Ground-state bootstrap of three coupled Kerr oscillators

Bosonic modes a, b and c have, with no cut-off on the number of quanta,
  H = a†²a² − a†a + b†²b² − b†b + c†²c² − c†c + 2(a†b + b†a) + 2(b†c + c†b) + 2(a†c + c†a).
Bound its lowest eigenvalue E₀ on both sides.

Bounds, including derived ones, are rounded outwards (lower ones down, upper ones up). Widths, growth factors and percentages come from the printed numbers, and keep two significant digits.

H conserves a†a + b†b + c†c. Means are taken in a ground state, averaged over all phase rotations that fix H, (b, c) → (c, b), (a, b) → (b, a) and complex conjugation, so they are real. The equations of motion are
  [a, H] = 2a†a² − a + 2b + 2c
  [b, H] = 2b†b² + 2a − b + 2c
  [c, H] = 2c†c² + 2a + 2b − c
No operator lowers the ground energy, so ⟨O†[H, O]⟩ ≥ 0:
  O = a: −2⟨a†²a²⟩ + ⟨a†a⟩ − 2⟨b†a⟩ − 2⟨c†a⟩ ≥ 0
  O = a†: 2⟨a†²a²⟩ + 3⟨a†a⟩ + 2⟨b†a⟩ + 2⟨c†a⟩ − 1 ≥ 0
  O = a†a: −2⟨b†a⟩ − 2⟨c†a⟩ ≥ 0
  O = a†b: 2⟨a†²b†a²b⟩ − 2⟨a†b†²ab²⟩ − 2⟨a†b†a²⟩ + 4⟨a†b†ab⟩ − 2⟨a†c†ab⟩ + 2⟨b†²ab⟩ + 2⟨b†c†ab⟩ − 2⟨b†²b²⟩ − 2⟨b†a⟩ − 2⟨c†b⟩ ≥ 0

With squares only, the optimum has ⟨(a†a + b†b + c†c − 5)(a†a + b†b + c†c − 6)⟩ = −0.091, which no whole number of quanta allows. Imposing the sign of such products, near the mean numbers that diagonalization gives for the Kerr modes and their total, closes 0.69% of its distance from the best upper bound found below.

By themselves, squares O†O with O above degree 2 add nothing, since their leading terms can't cancel. They count in the rows that impose both ⟨O†O⟩ ≥ 0 and ⟨O†[H, O]⟩ ≥ 0, which do not use the products. The table has the least and greatest ⟨H⟩ that the constraints allow, for all O up to a degree, from exactly checked semidefinite duals. The width between them is relative to 2.70, the best upper bound's gain over the best coherent state, whose energy is about −6.75.

constraints | free moments | lower | upper | width | seconds
squares only | 8 | −9.7848 | none | — | 0.1
squares and such products | 8 | −9.7825 | none | — | 0.2
both, degree 2 | 15 | −9.7848 | −2.76 | 2.6 | 0.2
both, degree 3 | 35 | −9.64 | −7.64 | 0.74 | 0.8
both, degree 4 | 65 | −9.4552 | −8.86 | 0.22 | 4
both, degree 5 | 111 | −9.45246532 | −9.31 | 0.053 | 35

A trial state with 18 oscillator states a mode gives E₀ ≤ −9.45246531. With constraints left out at degree 4, each bound's distance from the opposite end of the best interval, [−9.45246532, −9.45246531], grows by the factor in brackets:

restriction | lower | upper
O above degree 2 only annihilates | −9.79 (×120) | −2.76 (×11)
O above degree 2 has at most one creation operator | −9.61 (×58) | −3.49 (×10)
no O above degree 2 mixes modes | −9.784 (×120) | −4.82 (×7.8)
⟨O†[H, O]⟩ ≥ 0 only to degree 3, stationarity kept | −9.4556 (×1.1) | −8.67 (×1.3)
⟨O†O⟩ only to degree 3 | −9.61 (×58) | −8.64 (×1.4)

With ⟨H⟩ at most the trial state's energy, the constraints bound other means, beside uncertified values.

mean of | certified at degree 4 | an optimum with squares only
a†a | [1.932, 2.001] | 1.85
a†²a² | [2.37, 2.56] | 2.05
a†b + b†a | [−1.852, −1.794] | −1.73
a†b†ab | [3.45, 3.73] | 3.20

The best coherent state, rounded to a = 0.4 + 1.1i, b = 0.8 − i and c = −1.2 − 0.2i, gives E₀ ≤ −6.693. The ratio ⟨a†²a²⟩/⟨a†a⟩² is in [0.591, 0.686], so the number distribution is narrower than Poisson's. The covariance of a†a and b†b is negative, in [−0.56, −0.002].